Sums of squares for the plaquette Ising ladder in a transverse field

Each cell n ∈ ℤ has two spins ½, with Pauli matrices (Xₙ, Yₙ, Zₙ) and (X′ₙ, Y′ₙ, Z′ₙ), and

H = Σₙ [−XₙX′ₙXₙ₊₁X′ₙ₊₁ − 0.5 (XₙXₙ₊₁ + X′ₙX′ₙ₊₁) − Zₙ − Z′ₙ].

Bound the ground-state energy per cell, e, by writing H as a constant plus squares.

Bounds are rounded outwards (lower ones down, upper ones up), but values after ≈ are rounded to the nearest. Gaps come from the printed numbers.

Term by term, e ≥ −4. Anticommuting terms do better: (−X₁X′₁X₂X′₂ − Z₁)² = 2 and (−0.5X′₁X′₂ − Z′₁)² = 1.25, which leaves −0.5X₁X₂, so e ≥ −√2 − √1.25 − 0.5 ≥ −3.033.

A square A†A has a nonnegative mean, and a Pauli string's lies in [−1, 1]. Write ≃ for equality once summed over translates.
A = 6 − 4Z′₁ − 3X′₁X′₂ − 2X₁X′₁X₂X′₂ has A†A = 65 − 48Z′₁ + 12X₁X₂ − 36X′₁X′₂ − 24X₁X′₁X₂X′₂.
B = 6 − 4Z₁ − 3X₁X₂ − 2X₁X′₁X₂X′₂ has B†B = 65 − 48Z₁ − 36X₁X₂ + 12X′₁X′₂ − 24X₁X′₁X₂X′₂.
The summand of H is then ≃ (1/48) A†A + (1/48) B†B − 65/24, so e ≥ −65/24 ≈ −2.7083.

Matrix-product states of bond dimension χ give e ≤ −2.376 (χ = 2), −2.387 (χ = 4) and −2.388 (χ = 8 to 32). From its unrounded means, the best has ⟨A†A⟩ = 7.7 and ⟨B†B⟩ = 7.7. With their weights these contribute 0.160 + 0.160 = 0.320, which up to rounding is its excess over −65/24. The best product state found has −2.3481, which puts the correlation energy at about 0.0399. Gaps to −2.388 below are fractions of that.

A semidefinite program finds the best squares built from all strings, of limited length, in a window of sites (ordered 1, 1′, 2, …), with leftover terms of H bounded by their size:

most factors | most sites spanned | window | strings | e ≥ | gap | time
1 | 1 | 4 | 13 | −3.237 | 21× | 0.01 s
1 | 1 | 12 | 37 | −3.133 | 19× | 0.02 s
2 | 2 | 4 | 40 | −2.682 | 737% | 0.02 s
2 | 2 | 10 | 112 | −2.507 | 298% | 0.07 s
2 | 3 | 6 | 100 | −2.517 | 323% | 0.05 s
3 | 3 | 4 | 112 | −2.682 | 737% | 0.03 s
3 | 3 | 6 | 208 | −2.508 | 301% | 0.2 s
2 | 3 | 10 | 184 | −2.466 | 195% | 0.2 s
3 | 3 | 8 | 304 | −2.455 | 168% | 1 s
3 | 4 | 6 | 397 | −2.508 | 301% | 0.6 s
4 | 4 | 6 | 640 | −2.508 | 301% | 2 s

So −2.455 ≤ e ≤ −2.388. The lower bound comes from the row (3, 3, 8), by a separate certificate that is not printed. The row (2, 3, 10) falls from −2.466 to −2.480 when the squares may not use XₙX′ₙ anywhere, −2.475 without YₙX′ₙ, −2.475 without XₙY′ₙ, −2.474 without XₙXₙ₊₁, −2.474 without X′ₙX′ₙ₊₁, −2.471 without Z′ₙ, −2.471 without Zₙ and −2.471 without X′ₙY′ₙ₊₁. Other strings, which it uses no more than these, were not tested.

uncertified mean | best row's optimum | trial state
XₙX′ₙXₙ₊₁X′ₙ₊₁ | 0.595 | 0.658
XₙXₙ₊₁ | 0.681 | 0.751
X′ₙX′ₙ₊₁ | 0.681 | 0.751
Zₙ | 0.589 | 0.490
Z′ₙ | 0.589 | 0.490